Certifying the spin gap of a C₁₂H₁₂ dication with one pentagon in the Hubbard model

The neutral parent is C₁₂H₁₂, with the SMILES [CH2]C(=C)C=CC1=CC=C([CH2])C1=C. Its 12 carbons, numbered in that order, have one π orbital each, and the 12 bonds are 1–2–3, 4–5–…–10, 11–12, 2–4, 6–11 and 9–11. The Hamiltonian is H = −t Σ hᵢⱼ + U Σ nᵢ↑nᵢ↓, where hᵢⱼ = Σσ (c†ᵢσ cⱼσ + h.c.) hops along a bond. Here t = 1 and U = 2, so energies are in units of t.

For 10 π electrons in this finite lattice model, E(S) is the lowest energy with total spin S. Which spin lies lowest, and by how much?

Bounds are rounded outwards (lower ones down, upper ones up). Gaps and percentages come from the rounded numbers.

The Hückel levels are −2.323, −1.859, −1.286, −1, −0.644, 0 (twice), 0.530, 0.835, 1.707, 1.901 and 2.139, so 10 free electrons close a shell below a gap of 0.644. The table has the first four of the six possible spins.

S | multiplets | free electrons | E(S) ≤ (Lanczos vector)
0 | 169,884 | −14.22 | −10.703
1 | 283,140 | −13.58 | −10.444
2 | 141,570 | −12.58 | −9.780
3 | 30,030 | −10.76 | −8.707

The trial states suggest Δ = E(1) − E(0) ≈ 0.259, but a positive lower bound on Δ needs a lower bound on E(1) above −10.703. We minimize ⟨H⟩ over moments for which ⟨A†B⟩ is a positive semidefinite matrix, and verify the dual solution in interval arithmetic. The sector enters as ⟨A†Z⟩ = 0 for Z = Σnᵢ − 10 and the total Sᶻ − S and S⁺, which annihilate a multiplet's top state. Moments are averaged over the symmetry (1↔3). Rung 0 draws A and B from 1, cᵢσ, nᵢ, nᵢ↑nᵢ↓, cᵢ↑cᵢ↓ and the spins Sᵢ, and each later rung adds a family, all together with adjoints, spin-rotated images and i ↔ j.

rung | added | moments | seconds | E(0) ≥ | E(1) ≥ | Δ ≥ | Δ ≤
0 | – | 413 and 758 | 1.4 | −14.222 | −13.580 | −2.877 | 3.778
1 | nᵢ↓cᵢ↑ on the 12 atoms | 580 and 1092 | 2.4 | −11.278 | −11.043 | −0.340 | 0.834
2 | Sᶻᵢcⱼ↑ + S⁻ᵢcⱼ↓ on the 12 bonds | 1189 and 2353 | 15 | −10.932 | −10.710 | −0.007 | 0.488
3 | nᵢcⱼ↑ on the 12 bonds | 2140 and 4284 | 56 | −10.880 | −10.653 | 0.050 | 0.436

Rung 3 is the first to prove Δ > 0, and the last bracket is 149% as wide as the expected gap. For the other spins, rung 1 without the condition on S⁺ gives E(S) ≥ −10.385 for all S ≥ 2. So the ground state is a singlet, and these bounds put every other spin at least 0.050 higher. The differences of each rung's two lower bounds, 0.235, 0.222 and 0.227 from rung 1 on, are only estimates. At rung 1, a rotation-invariant mixture with only ⟨S²⟩ ≥ 2 has 580 moments and gives E(1) ≥ −11.278, a loss of 0.235. Keeping Sᶻ = 1 but dropping the condition on S⁺ gives −11.043, with no loss at these digits.

Some uncertified moments at rung 3, beside the symmetry-averaged trial states', are:

moment | S = 0, optimum | S = 0, trial | S = 1, optimum | S = 1, trial
⟨Sᶻ₁⟩ | 0.000 | 0.000 | 0.257 | 0.328
⟨Sᶻ₂⟩ | 0.000 | 0.000 | −0.009 | −0.030
⟨Sᶻ₄⟩ | 0.000 | 0.000 | 0.074 | 0.065
⟨Sᶻ₅⟩ | 0.000 | 0.000 | 0.082 | 0.099
⟨Sᶻ₆⟩ | 0.000 | 0.000 | 0.013 | −0.025
⟨Sᶻ₇⟩ | 0.000 | 0.000 | 0.075 | 0.068
⟨Sᶻ₈⟩ | 0.000 | 0.000 | 0.034 | −0.009
⟨Sᶻ₉⟩ | 0.000 | 0.000 | 0.013 | 0.005
⟨h₁₂⟩ | 1.188 | 1.208 | 1.075 | 1.051
⟨h₂₄⟩ | 0.838 | 0.787 | 0.998 | 1.030
⟨h₄₅⟩ | 1.355 | 1.440 | 1.158 | 1.139
⟨h₅₆⟩ | 1.032 | 0.972 | 1.079 | 1.087
⟨h₆₇⟩ | 1.034 | 1.073 | 0.974 | 0.994
⟨h₆,₁₁⟩ | 0.824 | 0.827 | 0.822 | 0.795
⟨h₇₈⟩ | 1.289 | 1.337 | 1.202 | 1.261
⟨h₈₉⟩ | 0.943 | 0.902 | 0.965 | 0.942
electrons per orbital at −1.000 | 1.872 | 1.903 | 1.812 | 1.894
electrons per orbital at −0.644 | 1.668 | 1.843 | 1.078 | 0.995
electrons per orbital at 0.000 | 0.196 | 0.091 | 0.561 | 0.541
electrons per orbital at 0.530 | 0.105 | 0.092 | 0.100 | 0.074

For other values of U the first rungs give these lower bounds on Δ.

U | E(0) ≤ | E(1) ≤ | difference | rung 1 | rung 2
1 | −12.249 | −11.828 | 0.421 | 0.201 | 0.317
4 | −8.639 | −8.550 | 0.089 | −1.213 | −0.462
8 | −6.726 | −6.719 | 0.007 | −2.074 | −0.831
16 | −5.490 | −5.496 | −0.006 | −2.605 | −1.027